The lowest band of a two-dimensional electron in a reversing magnetic field

H = −∂²/∂x² + (−i∂/∂y − A(x))² acts in the continuum plane. The field B = A′ is 2 for x < 0, −2 for 0 < x < 1.5 and 1 for x > 1.5, and A(0) = 0. Enclose E, the bottom of the spectrum.

Bounds are rounded outwards (lower ones down, upper ones up), and the least values of G and the parabolas' minima are rounded down. Gaps come from the printed numbers.

Here A = 2x, −2x and x − 4.5 in turn. For ψ = e^(iky)f(x), the potential for f is (A − k)², with lowest level E(k). The commutator of the two velocities gives H ≥ B ≥ −2. Keeping some kinetic energy, H ≥ −0.96∂²/∂x² + 0.2B, a potential with steps 0.4, −0.4 and 0.2 whose spectrum starts above 0.099.

From above, take f = 9 + 16x − 4x² on −0.5 < x < 4.5, and 0 elsewhere.
x | ∫f² | ∫f′² | ∫Af² | ∫A²f²
−0.5 to 0 | 214/15 | 488/3 | −221/60 | 158/105
0 to 1.5 | 2574/5 | 168 | −19359/20 | 74358/35
1.5 to 4.5 | 5688/5 | 336 | −2268 | 34992/7
The best k is ⟨A⟩ ≈ −1.94378, with energy 0.4000 + 4.2749 − 3.7783, so E ≤ 0.897.

At k = −2, for any continuous F, expanding ∫(f′ + Ff)² ≥ 0 bounds E(k) by the least of G = F′ − F² + (A + 2)².
x | F | G | least
below 0 | 0.2 + 0.8x | 4.76 + 7.68x + 3.36x² | 0.371
0 to 0.25 | 0.2 − 1.8x | 2.16 − 7.28x + 0.76x² | 0.387
0.25 to 0.5 | −0.13 − 0.48x | 3.5031 − 8.1248x + 3.7696x² | 0.383
0.5 to 0.75 | −0.49 + 0.24x | 3.9999 − 7.7648x + 3.9424x² | 0.393
0.75 to 1 | −0.61 + 0.4x | 4.0279 − 7.512x + 3.84x² | 0.354
1 to 1.25 | −0.61 + 0.4x | 4.0279 − 7.512x + 3.84x² | 0.355
1.25 to 1.5 | −0.26 + 0.12x | 4.0524 − 7.9376x + 3.9856x² | 0.357
1.5 to 1.75 | 0.16 − 0.16x | 6.0644 − 4.9488x + 0.9744x² | 0.388
1.75 to 2 | −0.33 + 0.12x | 6.2611 − 4.9208x + 0.9856x² | 0.361
2 to 2.25 | −0.73 + 0.32x | 6.0371 − 4.5328x + 0.8976x² | 0.382
2.25 to 2.5 | −0.82 + 0.36x | 5.9376 − 4.4096x + 0.8704x² | 0.353
2.5 to 2.75 | −0.82 + 0.36x | 5.9376 − 4.4096x + 0.8704x² | 0.352
2.75 to 3 | −0.71 + 0.32x | 6.0659 − 4.5456x + 0.8976x² | 0.353
3 to 3.25 | −0.35 + 0.2x | 6.3275 − 4.86x + 0.96x² | 0.387
3.25 to 3.5 | 0.69 − 0.12x | 5.6539 − 4.8344x + 0.9856x² | 0.352
above 3.5 | −3.23 + x | −3.1829 + 1.46x | 1.927
So E(−2) ≥ 0.352, against an uncertified estimate of 0.756.

Outside −7 ≤ k ≤ 4, |A − k| ≥ 4 for 0 ≤ x ≤ 1.5. Any zero of A − k then has 2.5 magnetic lengths of uniform field on each side. Cut out with Neumann ends, that oscillator starts above 0.98|B|, and the potential is higher everywhere else, so E(k) ≥ 0.98. In between, E(k) − k² is a minimum of functions linear in k, so it's concave and lies above its chords. Fine step potentials bound E(k) at each node:
k | E(k) ≥ | parabola below E back to the last node (rounded) | its minimum
−7 | 1.999 | – | –
−5.5 | 1.999 | k² + 12.5000k + 40.4990 | 1.436 at −6.25
−4 | 1.999 | k² + 9.5000k + 23.9990 | 1.436 at −4.75
−2.8 | 1.118 | k² + 6.0658k + 10.2623 | 1.063 at −3.03
−2.3 | 0.797 | k² + 4.4580k + 5.7604 | 0.797 at −2.3
−2 | 0.756 | k² + 4.1633k + 5.0827 | 0.749 at −2.08
−1.7 | 0.791 | k² + 3.8167k + 4.3893 | 0.747 at −1.91
−1 | 0.956 | k² + 2.9357k + 2.8917 | 0.737 at −1.47
−0.5 | 0.997 | k² + 1.5820k + 1.5380 | 0.912 at −0.79
0 | 0.999 | k² + 0.5040k + 0.9990 | 0.935 at −0.25
1 | 0.999 | k² − 1.0000k + 0.9990 | 0.749 at 0.50
1.8 | 0.999 | k² − 2.8000k + 2.7990 | 0.839 at 1.40
2.5 | 0.999 | k² − 4.3000k + 5.4990 | 0.876 at 2.15
3.2 | 0.999 | k² − 5.7000k + 8.9990 | 0.876 at 2.85
4 | 0.999 | k² − 7.2000k + 13.7990 | 0.839 at 3.60
The weakest stretch, −1.7 to −1, gives E ≥ 0.737.

Finite elements at k = −2.013 give E ≤ 0.75641. Adding nodes where the bound is weakest, with each E(k) bounded to five places:
nodes | weakest k | lower | gap/max abs(B) | seconds
2 | −1.45 | −29 | 15 | 0.9
4 | 1.50 | −5.3 | 3.0 | 2
7 | −5.50 | −0.3 | 0.53 | 3
11 | −1.71 | 0.45 | 0.15 | 4
16 | −1.91 | 0.7480 | 0.0042 | 5
22 | −2.01 | 0.75629 | 6.0e-5 | 7
With 22 nodes, the parabolas stay above the unrounded upper bound outside [−2.08, −1.98], so any minimizing k lies there.

At k = −2.013, ⟨x⟩ ≈ 1.99, ⟨(A − k)²⟩ ≈ 0.436 and E″ ≈ 0.88, and the regions hold 0.0249, 0.2615 and 0.7136 of the state (uncertified). The band dips at least 0.243 below the bulk Landau level 1.